# Turning a rounded numerical certificate into a proof: one O–O σ bond and one lone pair of trioxidane with its O1–O2 and O2–O3 bonds stretched to 2.95 Å

Trioxidane (H₂O₃, SMILES OOO, with its heavy atoms numbered from the left), with its O1–O2 and O2–O3 bonds stretched from 1.39 to 2.95 Å. We keep 4 electrons in 3 localized RHF/6-31G orbitals, and freeze the other 22. Filled in the mean field: 1 = σ(O2–O3), 2 = p(O2). Empty: 3 = σ*(O2–O3).

H = Σ h_pq E_pq + ½ Σ (pq|rs) (E_pq E_rs − δ_qr E_ps), where E_pq = a†_p↑ a_q↑ + a†_p↓ a_q↓. It is defined by these rounded integrals, in units of 5 millihartree, with h_pq = h_qp and (pq|rs) = (qp|rs) = (rs|pq). Any others are zero.
h11 = −344, h22 = −452, h33 = −333, h13 = −106
(11|11) = 92, (11|22) = 91, (11|33) = 96, (22|22) = 162, (22|33) = 88, (33|33) = 102
(12|12) = 4, (13|13) = 56, (23|23) = 4
(11|13) = 5, (22|13) = 53, (33|13) = −4
(12|23) = 4

Proved bounds are rounded outwards, and the gaps between them come from the printed numbers. Means, estimates and other approximate numbers below are rounded one at a time, so a list of them can miss its exact total in the last digit, and one that shows as zero may just be small.

Let E be the lowest energy of 4 electrons with total spin 0. A numerical solver can find a sum of squares that nearly equals H − L, but its output is inexact, so it proves nothing as it stands. The aim is to repair it while giving up as little of L as possible. We keep very few digits here, so that the cost of each step shows.

## A trial state

H is small enough to diagonalize numerically, so we use the ground state and its energy to choose a short trial state, allowing up to nine configurations and 30 determinants in all. For an upper bound, mix these configurations, where |↑2↓⟩ means a†_1↑ a†_2↑ a†_2↓ a†_3↓ acting on the vacuum, and so on:
φ1 = |220⟩
φ2 = |022⟩
φ3 = |↑2↓⟩ − |↓2↑⟩
The determinant |220⟩ has the energy −2·344 − 2·452 + 92 + 162 + 4·91 − 2·4 = −982. By the Slater–Condon rules, the lower triangle of ⟨φi|H + 982|φj⟩ is
φ1: 0
φ2: 56, 20
φ3: 2, −16, 130
Take ψ = 50 φ1 − 42 φ2 − 3 φ3. Then ⟨ψ|H + 982|ψ⟩ = −203382 and ⟨ψ|ψ⟩ = 4282, so E ≤ −982 − 203382/4282 ≤ −1029.49.

## The solver's answer

Let e_pqrs = E_pq E_rs − δ_qr E_ps, n_p = E_pp and T_pq = E_pq + E_qp, with numbers in place of subscripts, as in e1123, let N count the electrons, and let S² be the square of their total spin. P_pp = a_p↓ a_p↑ and P_pq = a_q↓ a_p↑ + a_p↓ a_q↑ remove singlet pairs. R_pq = (√2 a_q↑ a_p↑, a_q↓ a_p↑ + a_q↑ a_p↓, √2 a_q↓ a_p↓) removes a triplet pair. Products of vectors are summed over their components. We give the solver a small penalty, refined over three runs, that favours using fewer operators. Here we let the solver use only the P and R and their adjoints. The solver says that H − L ≈ Σ G_XY X†Y + Z, with L = −1029.53, where
Z = (N − 4)(−213.6 + 22.1 n1 + 64.7 n2 + 17.8 n3 + 48.7 T13) + 0.3 S²
vanishes on the states in question. G should be positive semidefinite, which would make the first part a sum of squares. It has these blocks, shown by their lower triangles.

Block 1:
P11: 24.9
P22: 0.2, 0
P33: 33.2, 0.2, 44.2
P13: −22.2, −0.2, −29.5, 19.7

Block 2:
P11†: 23.3
P22†: 3.8, 33
P33†: 22.8, 3.8, 22.6
P13†: −21.5, 4.2, −23.2, 36.5

Block 3:
P12†: 4.3
P23†: 4.2, 5

Block 4:
R12†: 0
R23†: −0.2, 0.7

## What is wrong with it

First, the identity isn't exact. To find the error ε = H − L − Z − Σ G X†Y, put everything in normal order, using
P_pr†P_qs = e_pqrs + e_psrq, halved for each P with two equal indices
R_pr†R_qs = e_pqrs − e_psrq
The adjoints of P and R give the same two-electron terms, along with one-electron terms and constants from their commutators. An operator and its adjoint have the same mean in a real state, so we count them together. For example, here are a few coefficients in H, less those in Z and in each block that has them:
e1111: 46 − 21.875 − 12.45 − 11.65 = 0.025
e1122: 91 − 86.65 − 4.3 = 0.05
e1322: 106 − 97.4 − 8.4 − 0.4 = −0.2
e1331: 56 + 0.3 − 19.7 − 36.5 = 0.1
e3333: 51 − 17.575 − 22.1 − 11.3 = 0.025
Altogether,
ε = 0.43 − 0.225 E11 + 0.4 E13 − 0.125 E22 − 0.025 E33 + 0.025 e1111 + 0.05 e1122 + 0.05 e1133 − 0.2 e1322 + 0.1 e1331 + 0.025 e2222 − 0.05 e2233 + 0.025 e3333

Second, an optimal G has eigenvalues at zero, and rounding pushes some of them below it. The blocks' lowest eigenvalues, rounded down and checked exactly, are −0.058, −0.019, 0.435 and −0.054.

## The crudest repair

The mean of each E is at most 2 in size, and that of each e at most 4. Adding up the sizes of the coefficients gives ε ≥ 0.43 − 2·0.775 − 4·0.525 = −3.22. A block whose lowest eigenvalue is −η is at least −η Σ X†X, and each X†X is at most its largest eigenvalue:
block 1: Σ X†X ≤ 1 + 1 + 1 + 2 = 5
block 2: Σ X†X ≤ 1 + 1 + 1 + 2 = 5
block 4: Σ X†X ≤ 6 + 6 = 12
So E ≥ −1029.53 − 3.22 − 5·0.058 − 5·0.019 − 12·0.054 = −1033.783.

## Using the number of pairs

That allows every term of ε to be as bad as the limits of 2 and 4 permit, all at once, although its mean in ψ is only about 0.03. A better way is to treat ε like a Hamiltonian. For a fixed number of particles it is a constant plus a sum over pairs, with its one-particle part shared among each particle's partners. So it is at least that constant, plus the number of singlet pairs times the lowest singlet eigenvalue of that two-particle matrix, and the same for triplets. Here the electrons form 3 singlet and 3 triplet pairs, and the 2 holes 1 and 0. With the eigenvalues rounded down,
by electrons, ε ≥ 0.43 − 3·0.153 − 3·0.134 = −0.431
by holes, ε ≥ −0.17 + 0.038 = −0.132

The same method applies to the sum of the terms −η Σ X†X, whose mean in ψ is about −0.14. By electrons, it is at least −0.743 − 3·0.021 + 3·0.073 = −0.587. By holes, it is at least −0.29 + 0.039 = −0.251. So E ≥ −1029.53 − 0.132 − 0.251 = −1029.913.

## Letting the pair blocks absorb the errors

An error only matters in the directions where G is nearly zero. Elsewhere G can absorb it for nothing. The blocks of P and R are themselves a two-particle matrix for electrons, and those of their adjoints are one for holes. So add ε, and the terms −η Σ X†X of all the other blocks, to one of these before taking its lowest eigenvalues.
With block 1, by electrons, the sum is at least −0.313 + 3·0.012 − 3·0.048 = −0.421.
With blocks 2, 3 and 4, by holes, the sum is at least −0.46 + 0.355 = −0.105.
So E ≥ −1029.53 − 0.105 = −1029.635.
We try the remaining repairs only by holes.

## Raising only the cheap diagonal entries

Adding η to every diagonal entry of a block costs η times the mean of Σ X†X. It may be cheaper to raise only the entries that its negative directions need, and among those to prefer an X†X with a small mean in ψ.
In block 1 the means are about 0.58, 1.00, 0.41 and 0.01. Adding 0.07 for P11, 0.06 for P22, 0.05 for P33 and 0.06 for P13 makes it positive.
With these in place of the terms in η, the sum by holes is at least −0.47 + 0.359 = −0.111. So E ≥ −1029.53 − 0.111 = −1029.641.

## Writing out the squares instead

Another way to make a block positive is to write it as explicit squares. Complete the square on its largest diagonal entry, round the coefficients, and repeat until only rounding errors are left. Squares are positive however they are rounded, and what is left of the block joins ε.
block 1: 44.2|P33 + 0.75 P11 − 0.67 P13|²
With no terms in η, the sum by holes is then at least −0.41526 + 0.412 = −0.00326. So E ≥ −1029.53 − 0.00326 = −1029.53326.

## What each repair costs

| repair | loss from L, in millihartree |
| --- | --- |
| adding up the sizes | 21.3 |
| counting pairs | 1.92 |
| absorbing the errors | 0.525 |
| raising only the cheap entries | 0.555 |
| writing out the squares | 0.0163 |

## Result

So, rounding outwards, −1029.54 ≤ E ≤ −1029.49 is proved for this Hamiltonian. The window is 0.05 wide (about 0.25 millihartree). Diagonalizing in floating point gives E ≈ −1029.51, which isn't part of the proof.

# The same method for one Cr–H σ bond and one empty orbital of CrHO₃⁻ with its Cr–H bond stretched to 2.20 Å

CrHO₃⁻, tetrahedral at the metal, with its Cr–H bond stretched from 1.65 to 2.20 Å. We keep 2 electrons in 3 localized RHF/def2-SVP orbitals, and freeze the other 48. Filled in the mean field: 1 = σ(Cr–H). Empty: 2 = σ*(Cr–H), 3 = s(Cr).

H = Σ h_pq E_pq + ½ Σ (pq|rs) (E_pq E_rs − δ_qr E_ps), where E_pq = a†_p↑ a_q↑ + a†_p↓ a_q↓. It is defined by these rounded integrals, in millihartree, with h_pq = h_qp and (pq|rs) = (qp|rs) = (rs|pq). Any others are zero.
h11 = −683, h22 = −407, h33 = −31, h12 = 55, h13 = 37, h23 = 49
(11|11) = 452, (11|22) = 382, (11|33) = 250, (22|22) = 439, (22|33) = 297, (33|33) = 263
(12|12) = 126, (13|13) = 16, (23|23) = 36
(11|12) = −55, (11|13) = −37, (11|23) = 5, (22|12) = 46, (22|13) = −47, (22|23) = −48, (33|12) = 46, (33|13) = −13, (33|23) = −32
(12|13) = 4, (12|23) = −57, (13|23) = 7

Let E be the lowest energy of 2 electrons with total spin 0.

## A trial state

H is small enough to diagonalize numerically, so we use the ground state and its energy to choose a short trial state, allowing up to nine configurations and 30 determinants in all. For an upper bound, mix these configurations, where |↑↓0⟩ means a†_1↑ a†_2↓ acting on the vacuum, and so on:
φ1 = |200⟩
φ2 = |020⟩
φ3 = |↑↓0⟩ − |↓↑0⟩
φ4 = |↑0↓⟩ − |↓0↑⟩
The determinant |200⟩ has the energy −2·683 + 452 = −914. By the Slater–Condon rules, the lower triangle of ⟨φi|H + 914|φj⟩ is
φ1: 0
φ2: 126, 539
φ3: 0, 202, 664
φ4: 0, −114, 116, 932
Take ψ = 50 φ1 − 13 φ2 + 4 φ3 − 2 φ4. Then ⟨ψ|H + 914|ψ⟩ = −87149 and ⟨ψ|ψ⟩ = 2709, so E ≤ −914 − 87149/2709 ≤ −946.1.

## The solver's answer

Here we let the solver use only the P and R and their adjoints. The solver says that H − L ≈ Σ G_XY X†Y + Z, with L = −946.3, where
Z = (N − 2)(−29 − 27 n1 + 214 n2 + 22 n3 + 56 T12 − 15 T13 − 46 T23) + 28 S²
vanishes on the states in question. G should be positive semidefinite, which would make the first part a sum of squares. It has these blocks, shown by their lower triangles.

Block 1:
P11: 1
P22: 3, 23
P33: 10, 35, 262
P12: −3, −7, 8, 28
P13: −6, −52, 2, 29, 156
P23: 5, −1, 14, −39, −2, 70

Block 2:
R12: 27
R13: 23, 113
R23: −12, −9, 6

Block 3:
P11†: 547
P22†: 123, 31
P33†: 6, 1, 0
P12†: −108, −3, −1, 154
P13†: −16, −5, 0, −2, 1
P23†: −1, −1, 0, −5, 0, 0

## What is wrong with it

First, the identity isn't exact.
For example, here are a few coefficients in H, less those in Z and in each block that has them:
e1123: 10 + 92 − 58 − 46 + 4 = 2
e1133: 250 + 19 − 156 − 113 − 1 = −1
e1221: 126 + 28 − 28 + 27 − 154 = −1
e1233: 92 − 112 + 4 + 18 = 2
e2222: 219.5 − 193 − 11.5 − 15.5 = −0.5
Altogether,
ε = 0.3 + 2 E13 + 2 e1123 − e1133 − e1221 − 2 e1223 + 2 e1233 − 0.5 e2222 − e2233 − 0.5 e3333

Second, an optimal G has eigenvalues at zero, and rounding pushes some of them below it. The blocks' lowest eigenvalues, rounded down and checked exactly, are −0.09, 0.53 and −0.57.

## The crudest repair

Adding up the sizes of the coefficients gives ε ≥ 0.3 − 2·2 − 4·10 = −43.7. A block whose lowest eigenvalue is −η is at least −η Σ X†X, and each X†X is at most its largest eigenvalue:
block 1: Σ X†X ≤ 1 + 1 + 1 + 2 + 2 + 2 = 9
block 3: Σ X†X ≤ 1 + 1 + 1 + 2 + 2 + 2 = 9
So E ≥ −946.3 − 43.7 − 9·0.09 − 9·0.57 = −995.94.

## Using the number of pairs

That allows every term of ε to be as bad as the limits of 2 and 4 permit, all at once, although its mean in ψ is only about 0.1. A better way is to treat ε like a Hamiltonian. Here the electrons form 1 singlet and 0 triplet pairs, and the 4 holes 3 and 3. With the eigenvalues rounded down,
by electrons, ε ≥ 0.3 − 3.33 = −3.03
by holes, ε ≥ −7.7 − 3·2.12 + 3·0.63 = −12.17

The same method applies to the sum of the terms −η Σ X†X, whose mean in ψ is about −2.4. By electrons, it is at least −5.13 + 2.1 = −3.03. By holes, it is at least −0.81 − 3·1.14 + 3·0.18 = −3.69. So E ≥ −946.3 − 3.03 − 3.03 = −952.36.

## Letting the pair blocks absorb the errors

The blocks of P and R are themselves a two-particle matrix for electrons, and those of their adjoints are one for holes. So add ε, and the terms −η Σ X†X of all the other blocks, to one of these before taking its lowest eigenvalues.
With blocks 1 and 2, by electrons, the sum is at least −4.83 + 1.39 = −3.44.
With block 3, by holes, the sum is at least −8.51 − 3·0.62 + 3·0.81 = −7.94.
So E ≥ −946.3 − 3.44 = −949.74.
We try the remaining repairs only by electrons.

## Raising only the cheap diagonal entries

In block 3 the means are about 0.06, 0.93, 1.00, 0.03, 0.14 and 1.86. Adding 0.7 for P22†, 0.4 for P33†, 0.8 for P13† and 0.3 for P23† makes it positive.
With these in place of the terms in η, the sum by electrons is at least −3 + 0.7 = −2.3. So E ≥ −946.3 − 2.3 = −948.6.

## Writing out the squares instead

block 3: 547|P11† + 0.22 P22† + 0.01 P33† − 0.2 P12† − 0.03 P13†|² + 132|P12† + 0.16 P22† − 0.04 P13† − 0.04 P23†|²
With no terms in η, the sum by electrons is then at least 1.8019 − 4.38 = −2.5781. So E ≥ −946.3 − 2.5781 = −948.8781.

## What each repair costs

| repair | loss from L, in millihartree |
| --- | --- |
| adding up the sizes | 49.6 |
| counting pairs | 6.06 |
| absorbing the errors | 3.44 |
| raising only the cheap entries | 2.30 |
| writing out the squares | 2.58 |

## Result

So −948.6 ≤ E ≤ −946.1 is proved for this Hamiltonian. The window is 2.5 millihartree wide. Diagonalizing in floating point gives E ≈ −946.3, which isn't part of the proof.

# The same method for one C–C π bond and one lone pair of vinyl acetate with its H7–C1–C2–O3 dihedral at 50°

Vinyl acetate (C₄H₆O₂, SMILES C=COC(C)=O, with its heavy atoms numbered from the left), turned about its C1–C2 bond so that the dihedral H7–C1–C2–O3 is 50° (from 0°). Bond lengths in Å: C1–C2 1.32. We keep 4 electrons in 3 localized RHF/6-31G* orbitals, and freeze the other 42. Filled in the mean field: 1 = p(O3), 2 = π(C1–C2). Empty: 3 = π*(C1–C2).

H = Σ h_pq E_pq + ½ Σ (pq|rs) (E_pq E_rs − δ_qr E_ps), where E_pq = a†_p↑ a_q↑ + a†_p↓ a_q↓. It is defined by these rounded integrals, in units of 5 millihartree, with h_pq = h_qp and (pq|rs) = (qp|rs) = (rs|pq). Any others are zero.
h11 = −364, h22 = −273, h33 = −223, h12 = −18, h13 = −8, h23 = 22
(11|11) = 141, (11|22) = 53, (11|33) = 62, (22|22) = 92, (22|33) = 93, (33|33) = 100
(12|12) = 1, (13|13) = 6, (23|23) = 26
(11|12) = 2, (11|13) = 17, (11|23) = −12, (22|12) = 1, (22|13) = −7, (22|23) = 1, (33|12) = 2, (33|13) = −6, (33|23) = −4
(12|13) = −1, (12|23) = −5

Let E be the lowest energy of 4 electrons with total spin 0.

## A trial state

H is small enough to diagonalize numerically, so we use the ground state and its energy to choose a short trial state, allowing up to nine configurations and 30 determinants in all. For an upper bound, mix these configurations, where |↑↓2⟩ means a†_1↑ a†_2↓ a†_3↑ a†_3↓ acting on the vacuum, and so on:
φ1 = |220⟩
φ2 = |202⟩
φ3 = |022⟩
φ4 = |↑↓2⟩ − |↓↑2⟩
The determinant |220⟩ has the energy −2·364 − 2·273 + 141 + 92 + 4·53 − 2·1 = −831. By the Slater–Condon rules, the lower triangle of ⟨φi|H + 831|φj⟩ is
φ1: 0
φ2: 26, 134
φ3: 6, 1, 351
φ4: 0, −24, −26, 360
Take ψ = 100 φ1 − 19 φ2 − 2 φ3 − φ4. Then ⟨ψ|H + 831|ψ⟩ = −52002 and ⟨ψ|ψ⟩ = 10367, so E ≤ −831 − 52002/10367 ≤ −836.01.

## The solver's answer

S_pq = ½ a_p† σ a_q, with σ the Pauli matrices, is a spin vector. Here we let the solver use only one-electron operators and the adjoints of the P and R. The solver says that H − L ≈ Σ G_XY X†Y + Z, with L = −836.05, where
Z = (N − 4)(−181.6 + 29.1 n1 + 55.7 n2 + 59.6 n3 + 7.2 T12 − 4.1 T13 − 1.2 T23) + 12.4 S²
vanishes on the states in question. G should be positive semidefinite, which would make the first part a sum of squares. It has these blocks, shown by their lower triangles.

Block 1:
P11†: 101.5
P22†: 10.5, 1.1
P33†: 4, 0.4, 0.2
P12†: −4.5, −0.5, −0.2, 0.2
P13†: 18.3, 1.9, 0.7, −0.8, 3.3
P23†: −0.6, −0.1, 0, 0, −0.1, 0

Block 2:
n1: 0.1
E12: −1.2, 26
E13: 0.6, 5.2, 26.8
E21: 0.1, −1.9, −0.3, 0.1
n2: −0.1, 0.9, −0.7, −0.1, 0.1
E23: 1.5, −27.9, 1.3, 2.1, −1, 44.4
E31: 0, 0.5, 0.5, 0, 0, −0.6, 0
E32: 0.3, −5.3, −0.1, 0.4, −0.2, 8.3, −0.1, 1.6
n3: 0, −0.3, −0.9, 0, 0, −0.1, 0, 0, 0

Block 3:
S11: 0.2
S12: −0.5, 51.1
S13: −2.9, 24.2, 47.9
S21: 0, 3.8, 1.7, 0.3
S22: 0.1, 8.2, 1.9, 0.6, 1.4
S23: −1.6, −27.9, 11.5, −2.1, −5.8, 32.1
S31: 0, −0.8, −0.7, −0.1, −0.1, 0.2, 0
S32: 0.3, 5.7, −1.4, 0.4, 1.1, −6, −0.1, 1.1
S33: −0.3, −3.3, 2.2, −0.3, −0.7, 4.4, 0, −0.8, 0.6

## What is wrong with it

First, the identity isn't exact. To find the error ε = H − L − Z − Σ G X†Y, put everything in normal order, using
P_pr†P_qs = e_pqrs + e_psrq, halved for each P with two equal indices
E_qp†E_rs = e_pqrs + δ_qr E_ps
S_qp†S_rs = ¾ δ_qr E_ps − ¼ e_pqrs − ½ e_psrq
For example, here are a few coefficients in H, less those in Z and in each block that has them:
e1112: 4 − 14.4 + 9 + 2.2 − 0.75 = 0.05
e1113: 34 + 8.2 − 36.6 − 1.2 − 4.35 = 0.05
e1122: 53 − 78.6 − 0.2 + 0.2 + 25.75 = 0.15
e1333: −12 + 8.2 − 1.4 + 1.8 + 3.3 = −0.1
e2223: 2 + 2.4 + 0.2 + 2.4 − 7.05 = −0.05
Altogether,
ε = −0.15 + 0.025 E11 − 0.2 E12 − 0.5 E13 − 0.2 E22 + 0.2 E23 − 0.05 E33 + 0.05 e1112 + 0.05 e1113 + 0.15 e1122 − 0.15 e1123 + 0.15 e1213 + 0.05 e1221 + 0.2 e1222 − 0.05 e1231 − 0.05 e1232 − 0.05 e1313 + 0.1 e1322 − 0.025 e1331 − 0.1 e1332 − 0.1 e1333 − 0.05 e2223 + 0.15 e2233 + 0.05 e3333

Second, an optimal G has eigenvalues at zero, and rounding pushes some of them below it. The blocks' lowest eigenvalues, rounded down and checked exactly, are −0.067, −0.088 and −0.119.

## The crudest repair

Adding up the sizes of the coefficients gives ε ≥ −0.15 − 2·1.175 − 4·1.525 = −8.6. A block whose lowest eigenvalue is −η is at least −η Σ X†X, and each X†X is at most its largest eigenvalue:
block 1: Σ X†X ≤ 1 + 1 + 1 + 2 + 2 + 2 = 9
block 2: Σ X†X ≤ 4 + 2 + 2 + 2 + 4 + 2 + 2 + 2 + 4 = 24
block 3: Σ X†X ≤ 0.75 + 1.5 + 1.5 + 1.5 + 0.75 + 1.5 + 1.5 + 1.5 + 0.75 = 11.25
So E ≥ −836.05 − 8.6 − 9·0.067 − 24·0.088 − 11.25·0.119 = −848.70375.

## Using the number of pairs

That allows every term of ε to be as bad as the limits of 2 and 4 permit, all at once, although its mean in ψ is only about 0.00. A better way is to treat ε like a Hamiltonian. Here the electrons form 3 singlet and 3 triplet pairs, and the 2 holes 1 and 0. With the eigenvalues rounded down,
by electrons, ε ≥ −0.15 − 3·0.228 − 3·0.006 = −0.852
by holes, ε ≥ 0.65 − 1.091 = −0.441

The same method applies to the sum of the terms −η Σ X†X, whose mean in ψ is about −1.48. By electrons, it is at least −0.603 − 3·0.352 + 3·0.015 = −1.614. By holes, it is at least −1.056 − 0.491 = −1.547. So E ≥ −836.05 − 0.441 − 1.547 = −838.038.

## Letting the pair blocks absorb the errors

The blocks of P and R are themselves a two-particle matrix for electrons, and those of their adjoints are one for holes. So add ε, and the terms −η Σ X†X of all the other blocks, to one of these before taking its lowest eigenvalues.
With block 1, by holes, the sum is at least −0.406 − 1.347 = −1.753.
So E ≥ −836.05 − 1.753 = −837.803.

## Raising only the cheap diagonal entries

In block 2 the means are about 4.00, 0.00, 0.00, 0.07, 3.86, 0.07, 1.93, 1.93 and 0.14. Adding 0.01 for n1, 0.27 for E21, 0.01 for n2, 0.06 for E31 and 0.1 for n3 makes it positive.
In block 3 the means are about 0.00, 0.00, 0.00, 0.05, 0.00, 0.05, 1.45, 1.45 and 0.00. Adding 0.13 for S11, 0.19 for S21, 0.14 for S22, 0.16 for S23, 0.09 for S31, 0.11 for S32 and 0.11 for S33 makes it positive.
With these in place of the terms in η, the sum by holes is at least 0.17 − 1.702 = −1.532. So E ≥ −836.05 − 1.532 = −837.582.

## Writing out the squares instead

block 2: 44.4|E23 + 0.03 n1 − 0.63 E12 + 0.03 E13 + 0.05 E21 − 0.02 n2 − 0.01 E31 + 0.19 E32|² + 26.8|E13 + 0.02 n1 + 0.23 E12 − 0.01 E21 − 0.03 n2 + 0.02 E31 − 0.01 E32 − 0.03 n3|² + 6.96|E12 − 0.07 n1 − 0.06 E21 + 0.08 n2 + 0.01 E31 + 0.01 E32 − 0.02 n3|²
block 3: 51.1|S12 − 0.01 S11 + 0.47 S13 + 0.07 S21 + 0.16 S22 − 0.55 S23 − 0.02 S31 + 0.11 S32 − 0.06 S33|² + 36.6|S13 − 0.07 S11 − 0.05 S22 + 0.67 S23 − 0.01 S31 − 0.11 S32 + 0.1 S33|² + 0.21|S23 − 0.77 S11 − 0.62 S21 − 0.36 S22 − 0.55 S31 − 0.99 S32 + 1.23 S33|²
With no terms in η, the sum by holes is then at least 0.457936 − 1.732 = −1.274064. So E ≥ −836.05 − 1.274064 = −837.324064.

## What each repair costs

| repair | loss from L, in millihartree |
| --- | --- |
| adding up the sizes | 63.3 |
| counting pairs | 9.94 |
| absorbing the errors | 8.77 |
| raising only the cheap entries | 7.66 |
| writing out the squares | 6.37 |

## Result

So, rounding outwards, −837.33 ≤ E ≤ −836.01 is proved for this Hamiltonian. The window is 1.32 wide (about 6.6 millihartree). Diagonalizing in floating point gives E ≈ −836.05, which isn't part of the proof.

# The same method for one C–H σ bond and one lone pair of the molecule C=C=CNCC with its C3–H9 bond stretched to 2.70 Å

The molecule C₅H₉N (SMILES C=C=CNCC, with its heavy atoms numbered from the left), with its C3–H9 bond stretched from 1.08 to 2.70 Å. We keep 4 electrons in 3 localized RHF/6-31G orbitals, and freeze the other 42. Filled in the mean field: 1 = σ(C3–H9), 2 = sp(N). Empty: 3 = σ*(C3–H9).

H = Σ h_pq E_pq + ½ Σ (pq|rs) (E_pq E_rs − δ_qr E_ps), where E_pq = a†_p↑ a_q↑ + a†_p↓ a_q↓. It is defined by these rounded integrals, in units of 5 millihartree, with h_pq = h_qp and (pq|rs) = (qp|rs) = (rs|pq). Any others are zero.
h11 = −228, h22 = −311, h33 = −211, h12 = −4, h13 = −23, h23 = 6
(11|11) = 78, (11|22) = 42, (11|33) = 79, (22|22) = 133, (22|33) = 51, (33|33) = 88
(13|13) = 33, (23|23) = 2
(11|13) = −3, (11|23) = 3, (22|12) = 1, (22|13) = 13, (22|23) = −9, (33|12) = 1, (33|13) = 6, (33|23) = 3
(12|13) = 3

Let E be the lowest energy of 4 electrons with total spin 0.

## A trial state

H is small enough to diagonalize numerically, so we use the ground state and its energy to choose a short trial state, allowing up to nine configurations and 30 determinants in all. For an upper bound, mix these configurations, where |↑2↓⟩ means a†_1↑ a†_2↑ a†_2↓ a†_3↓ acting on the vacuum, and so on:
φ1 = |220⟩
φ2 = |022⟩
φ3 = |↑2↓⟩ − |↓2↑⟩
The determinant |220⟩ has the energy −2·228 − 2·311 + 78 + 133 + 4·42 = −699. By the Slater–Condon rules, the lower triangle of ⟨φi|H + 699|φj⟩ is
φ1: 0
φ2: 33, 76
φ3: 0, 18, 134
Take ψ = 50 φ1 − 19 φ2 + 2 φ3. Then ⟨ψ|H + 699|ψ⟩ = −36096 and ⟨ψ|ψ⟩ = 2869, so E ≤ −699 − 36096/2869 ≤ −711.58.

## The solver's answer

The solver says that H − L ≈ Σ G_XY X†Y + Z, with L = −711.63, where
Z = (N − 4)(−152.5 + 41.8 n1 + 21.1 n2 + 37.1 n3 + 2 T12 + T13 + 1.3 T23) + 6.5 S²
vanishes on the states in question. G should be positive semidefinite, which would make the first part a sum of squares. It has these blocks, shown by their lower triangles.

Block 1:
P11: 2.9
P22: 0, 0
P33: 8.3, 0.1, 23.5
P13: 2.9, 0, 8.1, 2.8
P23: 0.1, 0, 0.2, 0.1, 0

Block 2:
P11†: 0
P22†: 1.3, 99.7
P33†: 0, 1.5, 0
P12†: 0, −2.1, 0, 0
P13†: 0, −0.1, 0, 0, 0
P23†: −0.1, −9.3, −0.1, 0.2, 0, 0.9

Block 3:
n1: 0.8
E12: −0.1, 0
E13: −5, 0.6, 32.3
E21: −0.8, −0.2, 4.3, 14.6
n2: −0.6, 0.1, 3.6, 0.5, 0.5
E23: 0.7, 0.1, 1.4, −3.6, −0.6, 9.7
E31: −1.9, 0.2, 12.3, 1.4, 1.4, 0.5, 4.7
E32: 0, 0, −0.2, −0.1, 0, 0.1, −0.1, 0
n3: 0.4, 0, −2.2, −0.5, −0.3, 0.7, −0.8, 0, 0.2

Block 4:
S11: 0.3
S12: 0, 0
S13: 0, 0, 0.2
S21: 1.5, 0.6, 2, 32.8
S22: −0.1, 0, 0, −0.6, 0
S23: −1.3, −0.2, −0.4, −13.7, 0.5, 8.4
S31: 0, 0, −0.1, −1.4, 0, 0.4, 0.1
S32: 0, 0, 0, 0.2, 0, −0.1, 0, 0
S33: 0.1, 0.1, 0.2, 2.9, −0.1, −1.3, −0.1, 0, 0.3

## What is wrong with it

First, the identity isn't exact.
For example, here are a few coefficients in H, less those in Z and in each block that has them:
e1111: 39 − 36.925 − 1.45 − 0.8 + 0.225 = 0.05
e1331: 33 + 6.5 − 2.8 − 37 + 0.175 = −0.125
e2223: −18 − 2.6 + 18.6 + 1.2 + 0.75 = −0.05
e2323: 2 − 0.1 − 1.5 − 0.2 − 0.15 = 0.05
e3333: 44 − 32.225 − 11.75 − 0.2 + 0.225 = 0.05
Altogether,
ε = 0.13 + 0.025 E11 + 0.1 E12 − 0.1 E13 + 0.025 E22 + 0.25 E23 − 0.05 E33 + 0.05 e1111 + 0.05 e1112 − 0.1 e1122 − 0.05 e1123 − 0.05 e1133 + 0.1 e1222 − 0.05 e1223 + 0.2 e1232 − 0.1 e1233 − 0.05 e1313 − 0.1 e1322 − 0.125 e1331 − 0.05 e1333 − 0.075 e2222 − 0.05 e2223 − 0.1 e2233 + 0.05 e2323 − 0.1 e2332 − 0.15 e2333 + 0.05 e3333

Second, an optimal G has eigenvalues at zero, and rounding pushes some of them below it. The blocks' lowest eigenvalues, rounded down and checked exactly, are −0.062, −0.091, −0.105 and −0.095.

## The crudest repair

Adding up the sizes of the coefficients gives ε ≥ 0.13 − 2·0.55 − 4·1.65 = −7.57. A block whose lowest eigenvalue is −η is at least −η Σ X†X, and each X†X is at most its largest eigenvalue:
block 1: Σ X†X ≤ 1 + 1 + 1 + 2 + 2 = 7
block 2: Σ X†X ≤ 1 + 1 + 1 + 2 + 2 + 2 = 9
block 3: Σ X†X ≤ 4 + 2 + 2 + 2 + 4 + 2 + 2 + 2 + 4 = 24
block 4: Σ X†X ≤ 0.75 + 1.5 + 1.5 + 1.5 + 0.75 + 1.5 + 1.5 + 1.5 + 0.75 = 11.25
So E ≥ −711.63 − 7.57 − 7·0.062 − 9·0.091 − 24·0.105 − 11.25·0.095 = −724.04175.

## Using the number of pairs

That allows every term of ε to be as bad as the limits of 2 and 4 permit, all at once, although its mean in ψ is only about −0.19. A better way is to treat ε like a Hamiltonian. Here the electrons form 3 singlet and 3 triplet pairs, and the 2 holes 1 and 0. With the eigenvalues rounded down,
by electrons, ε ≥ 0.13 − 3·0.363 − 3·0.107 = −1.28
by holes, ε ≥ −0.37 − 0.298 = −0.668

The same method applies to the sum of the terms −η Σ X†X, whose mean in ψ is about −1.78. By electrons, it is at least −0.819 − 3·0.544 + 3·0.087 = −2.19. By holes, it is at least −1.694 − 0.281 = −1.975. So E ≥ −711.63 − 0.668 − 1.975 = −714.273.

## Letting the pair blocks absorb the errors

The blocks of P and R are themselves a two-particle matrix for electrons, and those of their adjoints are one for holes. So add ε, and the terms −η Σ X†X of all the other blocks, to one of these before taking its lowest eigenvalues.
With block 1, by electrons, the sum is at least −0.689 − 3·0.714 − 3·0.02 = −2.891.
With block 2, by holes, the sum is at least −2.064 − 0.389 = −2.453.
So E ≥ −711.63 − 2.453 = −714.083.
We try the remaining repairs only by holes.

## Raising only the cheap diagonal entries

In block 1 the means are about 0.87, 1.00, 0.13, 0.01 and 0.25. Adding 0.08 for P11, 0.05 for P22, 0.04 for P13 and 0.07 for P23 makes it positive.
In block 3 the means are about 3.49, 0.25, 0.26, 0.00, 4.00, 0.00, 1.75, 1.75 and 0.51. Adding 0.13 for n1, 0.22 for E12, 0.04 for n2, 0.21 for E23, 0.05 for E31, 0.13 for E32 and 0.08 for n3 makes it positive.
In block 4 the means are about 0.00, 0.19, 0.19, 0.00, 0.00, 0.00, 1.31, 1.31 and 0.00. Adding 0.06 for S11, 0.14 for S12, 0.09 for S13, 0.09 for S22, 0.01 for S31, 0.02 for S32 and 0.1 for S33 makes it positive.
With these in place of the terms in η, the sum by holes is at least −1.72 − 0.276 = −1.996. So E ≥ −711.63 − 1.996 = −713.626.

## Writing out the squares instead

block 1: 23.5|P33 + 0.35 P11 + 0.34 P13 + 0.01 P23|²
block 3: 32.3|E13 − 0.15 n1 + 0.02 E12 + 0.13 E21 + 0.11 n2 + 0.04 E23 + 0.38 E31 − 0.01 E32 − 0.07 n3|² + 14.1|E21 − 0.01 n1 − 0.02 E12 − 0.27 E23 − 0.01 E31 − 0.01 n3|² + 8.62|E23 + 0.1 n1 − 0.09 n2 + 0.01 E32 + 0.09 n3|²
block 4: 32.8|S21 + 0.05 S11 + 0.02 S12 + 0.06 S13 − 0.02 S22 − 0.42 S23 − 0.04 S31 + 0.01 S32 + 0.09 S33|² + 2.61|S23 − 0.23 S11 + 0.03 S12 + 0.16 S13 + 0.09 S22 − 0.06 S31 + 0.01 S32 − 0.02 S33|²
With no terms in η, the sum by holes is then at least −0.11733 − 0.217 = −0.33433. So E ≥ −711.63 − 0.33433 = −711.96433.

## What each repair costs

| repair | loss from L, in millihartree |
| --- | --- |
| adding up the sizes | 62.1 |
| counting pairs | 13.2 |
| absorbing the errors | 12.3 |
| raising only the cheap entries | 9.98 |
| writing out the squares | 1.67 |

## Result

So, rounding outwards, −711.97 ≤ E ≤ −711.58 is proved for this Hamiltonian. The window is 0.39 wide (about 2.0 millihartree). Diagonalizing in floating point gives E ≈ −711.63, which isn't part of the proof.